Matching powers in a factorization for a sextic potential on the line

(a) A particle on the line has H = −d²/dx² + V with V = 9x⁶ − 9x⁴ − 6x² (ħ²/2m = 1). E₀ is its lowest energy. Choose the factorization so as to cancel as much of V as possible. Does it give E₀ exactly?
(b) As in (a), with V = 9x⁶ − 12x⁴ − 17x²/4.
(c) As in (a), with V = 9x⁶ − 18x⁴ + 3x²/4.

Bounds are rounded outwards (lower ones down, upper ones up). Gaps and percentages come from the rounded numbers as printed.

(a) The ground state has no node, so work among even states. By symmetry all formulas are written for x > 0.

For real W(x), integrating ‖ψ′ + Wψ‖² by parts gives H = A†A + U, with A = d/dx + W and U = V + W′ − W² (W(0) = 0 leaves no boundary term). As A†A ≥ 0, E₀ ≥ inf U, and a number lies under U if the difference can be written with no negative term. Take W = ax³ + bx, and cancel the coefficients in U of
  x⁶: 9 − a² = 0, take a = 3
  x⁴: −2ab − 9 = −6b − 9 = 0, so b = −3/2

With W = 3x³ − 3x/2,
  W′ = 9x² − 3/2 and W² = 9x⁶ − 9x⁴ + 9x²/4
  U = 3x²/4 − 3/2
  U + 3/2 = 3x²/4 ≥ 0
so E₀ ≥ −3/2 = −1.5, though not with equality, as U isn't constant.

It pays to cancel less. For W = 17x³/6 − 5x/4,
  W′ = 17x²/2 − 5/4 and W² = 289x⁶/36 − 85x⁴/12 + 25x²/16
  U = 35x⁶/36 − 23x⁴/12 + 15x²/16 − 5/4
  U + 23/18 = 35x⁶/36 − 23x⁴/12 + 15x²/16 + 1/36 = (x² − 1)²(35x²/36 + 1/36) + x²/48 ≥ 0
so E₀ ≥ −23/18 > −1.28.

Upper bound. The mean energy of any trial state is at least E₀. The state ψ = e^(−ax²/2) has ⟨xⁿ⁺²⟩/⟨xⁿ⟩ = (n + 1)/(2a), and kinetic energy a/2. So ⟨H⟩ = a/2 + 135/(8a³) − 27/(4a²) − 3/a, which has a minimum near a = 2.08, and a = 2 gives E₀ ≤ 1 + 135/64 − 27/16 − 3/2 = −5/64 < −0.07.

A more flexible state does better. Take ψ = (1 + 7x²/2)φ with φ = e^(−7x²/4), so that ψ′/φ = 7x/2 − 49x³/4. Averaging over the normalized φ², ⟨xⁿ⁺²⟩/⟨xⁿ⟩ = (n + 1)/7, so ⟨x²⟩ = 1/7, ⟨x⁴⟩ = 3/49, ⟨x⁶⟩ = 15/343, ⟨x⁸⟩ = 15/343 and ⟨x¹⁰⟩ = 135/2401. Then
  norm = ⟨49x⁴/4 + 7x² + 1⟩ = 3/4 + 1 + 1 = 11/4
  kinetic = ⟨2401x⁶/16 − 343x⁴/4 + 49x²/4⟩ = 105/16 − 21/4 + 7/4 = 49/16
  potential = ⟨441x¹⁰/4 − 189x⁸/4 − 255x⁶/2 − 51x⁴ − 6x²⟩ = 1215/196 − 405/196 − 3825/686 − 153/49 − 6/7 = −1860/343
and E₀ ≤ (49/16 − 1860/343)/(11/4) < −0.85.

So −1.28 ≤ E₀ ≤ −0.85, a gap of 8.7% of the zero-point energy (4.97). Numerically (uncertified) E₀ ≈ −1.157. On the same scale the lower bounds −1.50 and −1.28 miss it by 6.9% and 2.5%, and the upper bounds −0.07 and −0.85 by 22% and 6.2%.

(b) Take W = ax³ + bx, and cancel the coefficients in U of
  x⁶: 9 − a² = 0, take a = 3
  x⁴: −2ab − 12 = −6b − 12 = 0, so b = −2

With W = 3x³ − 2x,
  W′ = 9x² − 2 and W² = 9x⁶ − 12x⁴ + 4x²
  U = 3x²/4 − 2
  U + 2 = 3x²/4 ≥ 0
so E₀ ≥ −2, though not with equality, as U isn't constant.

It pays to cancel less. For W = 23x³/8 − 7x/4,
  W′ = 69x²/8 − 7/4 and W² = 529x⁶/64 − 161x⁴/16 + 49x²/16
  U = 47x⁶/64 − 31x⁴/16 + 21x²/16 − 7/4
  U + 7/4 = 47x⁶/64 − 31x⁴/16 + 21x²/16 = (47/64)x²(x² − 62/47)² + 13x²/376 ≥ 0
so E₀ ≥ −7/4 = −1.75.

Upper bound. The state ψ = e^(−ax²/2) has ⟨xⁿ⁺²⟩/⟨xⁿ⟩ = (n + 1)/(2a), and kinetic energy a/2. So ⟨H⟩ = a/2 + 135/(8a³) − 9/a² − 17/(8a), which has a minimum near a = 1.96, and a = 2 gives E₀ ≤ 1 + 135/64 − 9/4 − 17/16 = −13/64 < −0.20.

A more flexible state does better. Take ψ = (1 + 3x²)φ with φ = e^(−3x²/2), so that ψ′/φ = 3x − 9x³. Averaging over the normalized φ², ⟨xⁿ⁺²⟩/⟨xⁿ⟩ = (n + 1)/6, so ⟨x²⟩ = 1/6, ⟨x⁴⟩ = 1/12, ⟨x⁶⟩ = 5/72, ⟨x⁸⟩ = 35/432 and ⟨x¹⁰⟩ = 35/288. Then
  norm = ⟨9x⁴ + 6x² + 1⟩ = 3/4 + 1 + 1 = 11/4
  kinetic = ⟨81x⁶ − 54x⁴ + 9x²⟩ = 45/8 − 9/2 + 3/2 = 21/8
  potential = ⟨81x¹⁰ − 54x⁸ − 405x⁶/4 − 75x⁴/2 − 17x²/4⟩ = 315/32 − 35/8 − 225/32 − 25/8 − 17/24 = −259/48
and E₀ ≤ (21/8 − 259/48)/(11/4) = −133/132 < −1.00.

So −1.75 ≤ E₀ ≤ −1.00, a gap of 13% of the zero-point energy (5.69). Numerically (uncertified) E₀ ≈ −1.585. On the same scale the lower bounds −2.00 and −1.75 miss it by 7.3% and 2.9%, and the upper bounds −0.20 and −1.00 by 24% and 10%.

(c) Take W = ax³ + bx, and cancel the coefficients in U of
  x⁶: 9 − a² = 0, take a = 3
  x⁴: −2ab − 18 = −6b − 18 = 0, so b = −3

With W = 3x³ − 3x,
  W′ = 9x² − 3 and W² = 9x⁶ − 18x⁴ + 9x²
  U = 3x²/4 − 3
  U + 3 = 3x²/4 ≥ 0
so E₀ ≥ −3, though not with equality, as U isn't constant.

It pays to cancel less. For W = 17x³/6 − 8x/3,
  W′ = 17x²/2 − 8/3 and W² = 289x⁶/36 − 136x⁴/9 + 64x²/9
  U = 35x⁶/36 − 26x⁴/9 + 77x²/36 − 8/3
  U + 173/64 = 35x⁶/36 − 26x⁴/9 + 77x²/36 + 7/192 = (x² − 3/2)²(35x²/36 + 7/432) + 5x⁴/432 ≥ 0
so E₀ ≥ −173/64 > −2.71.

Upper bound. The state ψ = e^(−ax²/2) has ⟨xⁿ⁺²⟩/⟨xⁿ⟩ = (n + 1)/(2a), and kinetic energy a/2. So ⟨H⟩ = a/2 + 135/(8a³) − 27/(2a²) + 3/(8a), which has a minimum near a = 1.75, and a = 2 gives E₀ ≤ 1 + 135/64 − 27/8 + 3/16 = −5/64 < −0.07.

A more flexible state does better. Take ψ = (1 + 5x²)φ with φ = e^(−3x²/2), so that ψ′/φ = 7x − 15x³. Averaging over the normalized φ², ⟨xⁿ⁺²⟩/⟨xⁿ⟩ = (n + 1)/6, so ⟨x²⟩ = 1/6, ⟨x⁴⟩ = 1/12, ⟨x⁶⟩ = 5/72, ⟨x⁸⟩ = 35/432 and ⟨x¹⁰⟩ = 35/288. Then
  norm = ⟨25x⁴ + 10x² + 1⟩ = 25/12 + 5/3 + 1 = 19/4
  kinetic = ⟨225x⁶ − 210x⁴ + 49x²⟩ = 125/8 − 35/2 + 49/6 = 151/24
  potential = ⟨225x¹⁰ − 360x⁸ − 609x⁶/4 − 21x⁴/2 + 3x²/4⟩ = 875/32 − 175/6 − 1015/96 − 7/8 + 1/8 = −631/48
and E₀ ≤ (151/24 − 631/48)/(19/4) = −329/228 < −1.44.

So −2.71 ≤ E₀ ≤ −1.44, a gap of 17% of the zero-point energy (7.28). Numerically (uncertified) E₀ ≈ −2.394. On the same scale the lower bounds −3.00 and −2.71 miss it by 8.3% and 4.3%, and the upper bounds −0.07 and −1.44 by 32% and 13%.